Casimir bounds for Cr₄Ni₄ as a butterfly with four outer sites

Sites 1, 2, 3, 4 are Cr³⁺ (s = 3/2); sites 5, 6, 7, 8 are Ni²⁺ (s = 1). H = Σ J Sᵢ·Sⱼ over 13 bonds (model values, cm⁻¹):
J = 20 on 1–2, 3–5, 3–7, 4–6, 4–8
J = 16 on 1–3, 1–4, 2–3, 2–4
J = −4 on 1–5, 1–6, 2–7, 2–8
Bound E₀, the lowest of its 20,736 energies, by splitting H into solvable pieces.

Bounds are rounded outwards (lower ones down, upper ones up). Gaps, the slack and its shares come from the printed numbers.

If H is a sum of pieces, E₀ is at least the sum of their lowest eigenvalues. S(A) sums the spins on the sites A, so S(A)² = Σ s(s+1) + 2Σ Sᵢ·Sⱼ. Two such spins of sizes a and b, coupled to c (written a ⊗ b → c), have S(A)·S(B) = [c(c+1) − a(a+1) − b(b+1)]/2. Images are under the 4 symmetries generated by (3 4)(5 6)(7 8) and (1 2)(5 7)(6 8).

Minimizing each bond, E₀ ≥ −20×(3/2)×(3/2 + 1) − 4×16×(3/2)×(3/2 + 1) − 4×4×1×(3/2) − 4×20×1×(3/2 + 1) = −539. That would need S₃·S(1,2,5,7) = −2×3.75 − 2×2.5 = −12.5, below its minimum −9.

A star is a site with some of its neighbours. A linear program shares the couplings among stars:
  16 S₃·S(1,2,5,7) ≥ −16×(3/2)×(5 + 1) = −144; likewise S₄·S(1,2,6,8)
  4 S₃·S(5,7) ≥ −4×(3/2)×(2 + 1) = −18; likewise S₄·S(6,8)
  20 S₁·S₂ ≥ −20×(3/2)×(3/2 + 1) = −75
  −4 S₁·S₅ ≥ −4×(3/2)×1 = −6; likewise S₁·S₆, S₂·S₇ and S₂·S₈
Pairs in several pieces get their full J: 16 + 4 = 20 on 3–5 (and pairs equivalent by symmetry). So E₀ ≥ −2×144 − 2×18 − 75 − 4×6 = −423. No weights do better: ⟨Sᵢ·Sⱼ⟩ = −3.75 on 1–2; −2.25 on 1–3, 1–4, 2–3, 2–4, 3–5, 3–7, 4–6, 4–8; 1.5 on 1–5, 1–6, 2–7, 2–8 obeys all such inequalities at this energy. But it makes S(1,2,3)² = 11.25 + 2×(−3.75 − 2×2.25) = −5.25, below its minimum 0.75.

Adding triangles:
  6 S₃·S(1,5,7) ≥ −6×(3/2)×(7/2 + 1) = −40.5; likewise S₃·S(2,5,7), S₄·S(1,6,8) and S₄·S(2,6,8)
  5 S(1,2,3)² ≥ 5×(1/2)×(3/2) = 3.75; likewise S(1,2,4)²
  8 S₃·S(5,7) ≥ −8×(3/2)×(2 + 1) = −36; likewise S₄·S(6,8)
  −4 S₁·S₅ ≥ −4×(3/2)×1 = −6; likewise S₁·S₆, S₂·S₇ and S₂·S₈
Pairs in several pieces get their full J: 2×10 = 20 on 1–2; 10 + 6 = 16 on 1–3; 8 + 2×6 = 20 on 3–5 (and pairs equivalent by symmetry). Subtract the squares' s(s+1) terms, 30×3.75 = 112.5. So E₀ ≥ −4×40.5 + 2×3.75 − 2×36 − 4×6 − 112.5 = −363. Bicliques such as S(1,2)·S(3,4) gain nothing.

S(A)², S(B)² and S(A)·S(B) commute, so mixed pieces are solvable too, bonded or not:
  16 S₃·S(1,2,5,7) + 2.6 S(1,2,5,7)² is least at 3/2 ⊗ 4 → 5/2: 16×(−7.5) + 2.6×20 = −68 [2 images]
  −6.6 S(1,2)·S(5,8) + 2.4 S(1,2)² + 2 S(5,8)² is least at 2 ⊗ 2 → 4: −6.6×4 + 2.4×6 + 2×6 = 0 [2 images]
  −2.45 S₅·S(1,7,8) + 0.35 S(1,7,8)² is least at 1 ⊗ 7/2 → 9/2: −2.45×3.5 + 0.35×15.75 = −3.0625 [4 images]
  −1.4 S(5,8)·S(6,7) + 0.45 S(5,8)² + 0.45 S(6,7)² is least at 2 ⊗ 2 → 4: −1.4×4 + 0.45×6 + 0.45×6 = −0.2
  2 S(3,5,7)² ≥ 2×(1/2)×(3/2) = 1.5; likewise S(4,6,8)²
  −0.15 S₁·S₅ ≥ −0.15×(3/2)×1 = −0.225; likewise S₁·S₆, S₂·S₇ and S₂·S₈
  −2.9 S₅·S₇ ≥ −2.9×1×1 = −2.9; likewise S₆·S₈
Pairs in several pieces get their full J: 2×5.2 + 2×4.8 = 20 on 1–2; 5.2 − 0.15 − 2.45 − 6.6 = −4 on 1–5; 5.2 + 2×0.7 − 6.6 = 0 on 1–7; 16 + 4 = 20 on 3–5; 2×0.7 − 1.4 = 0 on 5–6; 5.2 + 4 − 1.4 − 2×2.45 − 2.9 = 0 on 5–7; 4 + 0.9 − 2×2.45 = 0 on 5–8 (and pairs equivalent by symmetry). Subtract the squares' s(s+1) terms, 25.4×3.75 + 31×2 = 157.25. So E₀ ≥ −2×68 − 4×3.0625 − 0.2 + 2×1.5 − 4×0.225 − 2×2.9 − 157.25 = −309.4.

Any state's mean energy bounds E₀ from above. A collinear state with 3, 4 down frustrates 1–2 and gives −4×36 − 4×30 − 4×6 + 45 = −243. In a coupled state Sᵢ acts as gᵢS(A) (projection theorem), with g = 1 at first. Joining A to B adds the energy K times the product S(A)·S(B), where K = Σ J gᵢgⱼ over the bonds between them:
  Align S(5,7) to 2: g = 1/2.
  Align S(6,8) to 2: g = 1/2.
  S₁ with S₂, 3/2 ⊗ 3/2 → 2: product (6 − 3.75 − 3.75)/2 = −0.75, K = 20, energy −15; g scales by 1/2 and 1/2.
  S(1,2) with S(5,7), 2 ⊗ 2 → 4: product (20 − 6 − 6)/2 = 4, K = −2×4×(1/2)×(1/2) = −2, energy −8; g scales by 1/2 and 1/2.
  S(1,2,5,7) with S₃, 4 ⊗ 3/2 → 5/2: product (8.75 − 20 − 3.75)/2 = −7.5, K = 2×16×(1/4) + 2×20×(1/4) = 18, energy −135; g scales by (20 − 7.5)/8.75 = 10/7 and −3/7.
  S(1,2,3,5,7) with S(6,8), 5/2 ⊗ 2 → 9/2: product (24.75 − 8.75 − 6)/2 = 5, K = −2×4×(5/14)×(1/2) = −10/7, energy −50/7; g scales by (8.75 + 5)/24.75 = 5/9 and 4/9.
  S(1,2,3,5,6,7,8) with S₄, 9/2 ⊗ 3/2 → 3: product (12 − 24.75 − 3.75)/2 = −8.25, K = 2×16×(25/126) + 2×20×(2/9) = 320/21, energy −880/7.
So E₀ ≤ −15 − 8 − 135 − 50/7 − 880/7 = −2036/7, with S = 3.

method | certified E₀ | relative gap to −298.87
13 bonds | ≥ −539.00 | 80%
+ 78 stars | ≥ −423.00 | 42%
+ 6 triangles | ≥ −363.00 | 21%
+ 5 bicliques | ≥ −363.00 | 21%
17 pieces as above | ≥ −309.40 | 3.5%
best mixed pieces found (<0.1 s) | ≥ −309.19 | 3.5%
SDP, ⟨O†O⟩ ≥ 0 for O linear in the spins (10 moments, <0.1 s) | ≥ −428.82 | 43%
SDP, O quadratic (128 moments, 0.1 s) | ≥ −299.88 | 0.34%
collinear | ≤ −243.00 | 19%
coupled | ≤ −290.85 | 2.7%
diagonalization (blocks ≤ 601, 0.3 s) | −298.88 to −298.87 | 0

Uncertified ⟨Sᵢ·Sⱼ⟩, averaged over images, in the ground state (coupled state in brackets): −0.68 (−0.75) on 1–2, −1.74 (−1.76) on 1–3, 1.09 (0.95) on 1–5, −1.96 (−1.85) on 3–5. The last split's slack, −298.87 + 309.4 = 10.53, divides among its pieces by how far their means in that state (from unrounded correlations) exceed their minima:
piece | mean | minimum | share with images
2 S(3,5,7)² | 3.76 | 1.5 | 43%
16 S₃·S(1,2,5,7) + 2.6 S(1,2,5,7)² | −66.85 | −68 | 22%
−2.45 S₅·S(1,7,8) + 0.35 S(1,7,8)² | −2.63 | −3.0625 | 16%
−6.6 S(1,2)·S(5,8) + 2.4 S(1,2)² + 2 S(5,8)² | 0.71 | 0 | 13%
−0.15 S₁·S₅ | −0.164 | −0.225 | 2%
−1.4 S(5,8)·S(6,7) + 0.45 S(5,8)² + 0.45 S(6,7)² | −0.03 | −0.2 | 2%
−2.9 S₅·S₇ | −2.830 | −2.9 | 1%
Rounding makes the shares total 99%.

Diagonalization finds S = 3 for the ground state. It puts other total spins, led by 4, above −293.06, so at least 5.81 cm⁻¹ higher.